Temple and Lehmann bounds for a hollow exponential well in the d wave

In the continuum in three dimensions, H = −∇² + V(r) (ħ = 1, mass ½), with V(r) = −8r e^(−r). Bound the lowest level E with ℓ = 2, using N-term polynomials in r times r³ e^(−0.9r) or in r² times r³ e^(−0.15r²) as reduced radial functions. Errors are relative to the binding energy.

Bounds are rounded outwards (lower ones down, upper ones up). Errors and the gap come from the printed numbers.

Temple's bound, E ≥ ⟨H⟩ − σ²/(ρ − ⟨H⟩) with σ² = ⟨H²⟩ − ⟨H⟩², follows from (H − E)(H − ρ) ≥ 0. It needs a ρ above ⟨H⟩ and no higher than the rest of this sector's spectrum. Bargmann's limit on the number of levels, ∫ r max(−V, 0) dr/5 ≈ 3.200, doesn't exclude a second one, but a validated node count does, so ρ = 0. For reference, node counting gives −0.1089764 < E < −0.1089763. The tables give the N-term Ritz upper bound, that state's variance and Temple bound, and Lehmann's lower bound. Brackets give errors from the middle of the node count's interval.

For u = r³ e^(−0.9r), Hu/u = 5.4/r − 0.81 − 8r e^(−r). ⟨1/r⟩ = 0.3 and ⟨r e^(−r)⟩ = 23914845/210827008 ≈ 0.1134335, so ⟨H⟩ ≈ −0.0974680. The square is 29.16/r² − 8.748/r + 0.6561 − 86.4e^(−r) + 12.96r e^(−r) + 64r²e^(−2r), so ⟨H²⟩ ≈ 3.149280 − 2.624400 + 0.656100 − 3.920262 + 1.470098 + 1.328077 ≈ 0.058893 and σ² ≈ 0.049393. Temple subtracts 0.049393/0.097468 ≈ 0.5068.
With u normalized and ru added, the matrices of 1, H and H² are S ≈ [[1, 3.88889], [3.88889, 17.284]], H ≈ [[−0.097468, −0.342766], [−0.342766, −0.33389]] and G ≈ [[0.0588932, 0.0578518], [0.0578518, 0.840178]]. From the unrounded entries, Ritz's equation is λ² − 0.299669λ − 0.0393173 ≈ 0. Lehmann's bound, the best Temple bound in the span, is the root below ρ of det(G − ρH − λ(H − ρS)), here λ² − 0.728650λ − 0.543105 ≈ 0.
N | Ritz | its σ² | its Temple bound | Lehmann
1 | −0.0974 (11%) | 0.0494 | −0.605 (455%) | −0.605 (455%)
2 | −0.0986 (9.5%) | 0.0620 | −0.728 (568%) | −0.458 (320%)
3 | −0.0996 (8.6%) | 0.0474 | −0.576 (429%) | −0.334 (206%)
4 | −0.1065 (2.3%) | 0.00982 | −0.199 (83%) | −0.146 (34%)
6 | −0.10885 (0.12%) | 0.00244 | −0.132 (21%) | −0.124 (14%)
8 | −0.108884 (0.085%) | 0.00159 | −0.124 (14%) | −0.1137 (4.3%)
At N = 8 (30 ms), the Ritz state's innermost 1% of probability carries 83% of σ², and its outermost 1% carries 1%.

For u = r³ e^(−0.15r²), Hu/u = 2.1 − 0.09r² − 8r e^(−r). ⟨r²⟩ = 35/3 ≈ 11.666667 and ⟨r e^(−r)⟩ ≈ 0.13867988, so ⟨H⟩ ≈ −0.0594391. The square is 4.41 − 0.378r² + 0.0081r⁴ − 33.6r e^(−r) + 1.44r³e^(−r) + 64r²e^(−2r), so ⟨H²⟩ ≈ 4.4100000 − 4.4100000 + 1.4175000 − 4.6596441 + 1.7212994 + 1.5931213 ≈ 0.072277 and σ² ≈ 0.068744. Temple subtracts 0.068744/0.059439 ≈ 1.157.
Adding r²u gives S ≈ [[1, 11.6667], [11.6667, 175]], H ≈ [[−0.0594391, −0.812775], [−0.812775, 17.92]] and G ≈ [[0.0722766, 0.993379], [0.993379, 43.282]]. From the unrounded entries, Ritz's equation is λ² − 0.680990λ − 0.0443765 ≈ 0. Lehmann's is λ² + 0.195474λ − 1.24090 ≈ 0.
N | Ritz | its σ² | its Temple bound | Lehmann
1 | −0.0594 (45%) | 0.0687 | −1.22 (1020%) | −1.22 (1020%)
2 | −0.0598 (45%) | 0.0702 | −1.24 (1040%) | −1.22 (1020%)
3 | −0.1010 (7.3%) | 0.01021 | −0.203 (86%) | −0.192 (76%)
4 | −0.1017 (6.7%) | 0.0124 | −0.224 (106%) | −0.188 (73%)
6 | −0.1072 (1.6%) | 0.00282 | −0.134 (23%) | −0.121 (11%)
8 | −0.108397 (0.53%) | 0.000944 | −0.1172 (7.5%) | −0.1127 (3.4%)
At N = 8 (0.8 s), the Ritz state's innermost 1% of probability carries 9% of σ², and its outermost 1% carries 42%.

With ρ = 0, the tables give at best −0.1127 ≤ E ≤ −0.108884, a gap of 3.5%.